Frustrating spins 1/2 on a 10-site fragment of the square lattice

All 10 sites have spin s = 1/2. H = Σ J Sᵢ·Sⱼ over 12 bonds:
J = 1 on 2–4, 3–4, 4–6, 6–7, 7–8, 7–9
J = −1 on 1–3, 4–5, 5–7, 9–10
J = x on 1–2, 8–10
As x rises from 0, bound the first point x* at which the ground state's total spin changes.

Bounds are rounded outwards (lower ones down, upper ones up), and the intercepts and slopes of the states' lines are rounded up. Percentages come from the printed bounds.

Write H = A + xB. For x ≤ 0, Lieb–Mattis applies to the sublattices {1,2,3,6,8,9,10} and {4,5,7}, of spins 7×1/2 = 7/2 and 3×1/2 = 3/2, so S = 2. Let E be the lowest energy with S = 2, and F that of the other 5 sectors. Certified diagonalization (<0.1 s) gives, at x = 0:
S | multiplets | energy ≥ | slope ⟨B⟩ ≤
0 | 42 | −3.108 | 0.237
1 | 90 | −3.214 | 0.308
2 | 75 | −3.323 | 0.427
3 | 35 | −2.877 | 0.411
4 | 9 | −1.480 | 0.478
5 | 1 | 0.499 | 0.501

Split B into solvable pieces:
  S₁·S₂ ≥ −(1/2)×(1/2 + 1) = −0.75; likewise S₈·S₁₀
So B ≥ −2×0.75 = −1.5. By Weyl, F ≥ −3.214 − 1.5x while E's state at x = 0 gives E ≤ −3.322 + 0.427x, so x* ≥ 0.108/1.927 ≥ 0.0560.

E and F are concave, so they lie above their chords and below their states' lines ⟨A⟩ + x⟨B⟩. The spin holds while one of E's lines is under F's chords, and has changed once one of F's lines is under E's chords. A coarse scan first finds the spin changed at x = 0.5, so start there.
x = 0.5: E ≥ −3.146 with line −3.24 + 0.189x, and F ≥ −3.278 (S = 0) with line −2.661 − 1.23x.
  −3.322 + 0.427x minus F's chord is −0.108 at 0 and 0.1695 at 0.5, so x* ≥ 0.5×0.108/0.2775 ≥ 0.19.
  −2.661 − 1.23x minus E's chord is 0.662 at 0 and −0.13 at 0.5, so x* ≤ 0.5×0.662/0.792 ≤ 0.42.
x = 0.3: E ≥ −3.204 with line −3.309 + 0.355x, and F ≥ −3.162 (S = 1) with line −3.157 − 0.014x.
  [0, 0.3] is safe: at worst, at 0.3, −3.202 < −3.162.
  −3.309 + 0.355x minus F's chord is −0.0405 at 0.3 and 0.1465 at 0.5, so x* ≥ 0.3 + 0.2×0.0405/0.187 ≥ 0.343.
  −2.661 − 1.23x minus E's chord is 0.174 at 0.3 and −0.13 at 0.5, so x* ≤ 0.3 + 0.2×0.174/0.304 ≤ 0.415.
x = 0.4: E ≥ −3.171 with line −3.288 + 0.296x, and F ≥ −3.171 (S = 1) with line −3.104 − 0.165x.
  −3.288 + 0.296x minus F's chord is −0.0372 at 0.3 and 0.0014 at 0.4, so x* ≥ 0.3 + 0.1×0.0372/0.0386 ≥ 0.3963.
  −3.104 − 0.165x minus E's chord is 0.001 at 0.4 and −0.0405 at 0.5, so x* ≤ 0.4 + 0.1×0.001/0.0415 ≤ 0.4025.
x = 0.398: E ≥ −3.1713 with line −3.2895 + 0.2974x, and F ≥ −3.1705 (S = 1) with line −3.1056 − 0.1628x.
  [0.3, 0.398] is safe: at worst, at 0.398, −3.1711 < −3.1705.
  −3.2895 + 0.2974x minus F's chord is −0.0006348 at 0.398 and 0.00046 at 0.4, so x* ≥ 0.398 + 0.002×0.0006348/0.0010948 ≥ 0.3991.
  −3.1056 − 0.1628x minus E's chord is 0.00028 at 0.4 and −0.041 at 0.5, so x* ≤ 0.4 + 0.1×0.00028/0.04128 ≤ 0.4007.
x = 0.3996: E ≥ −3.1708 with line −3.289 + 0.2962x, and F ≥ −3.1708 (S = 1) with line −3.1047 − 0.1651x.
  −3.2895 + 0.2974x minus F's chord is −0.0006348 at 0.398 and 0.00014104 at 0.3996, so x* ≥ 0.398 + 0.0016×0.0006348/0.00077584 ≥ 0.3993.
x = 0.3995: E ≥ −3.1708 with line −3.289 + 0.2963x, and F ≥ −3.1708 (S = 1) with line −3.1048 − 0.1649x.
  −3.1048 − 0.1649x minus E's chord is 0.00024 at 0.4 and −0.04125 at 0.5, so x* ≤ 0.4 + 0.1×0.00024/0.04149 ≤ 0.4006.

So 0.3993 ≤ x* ≤ 0.4006. The width is 0.33% of the lower end, and Weyl's bound reached 14% of that end. To first order in x, S = 1 would cross at (−3.214 + 3.323)/(0.427 − 0.308) ≈ 0.916. Classical spins start to cant near 0.333. Further diagonalization finds a ground state with S = 1 at x = 0.402; S = 0 at x = 0.5, 1, 1.5, 2, 3, 5 and 10.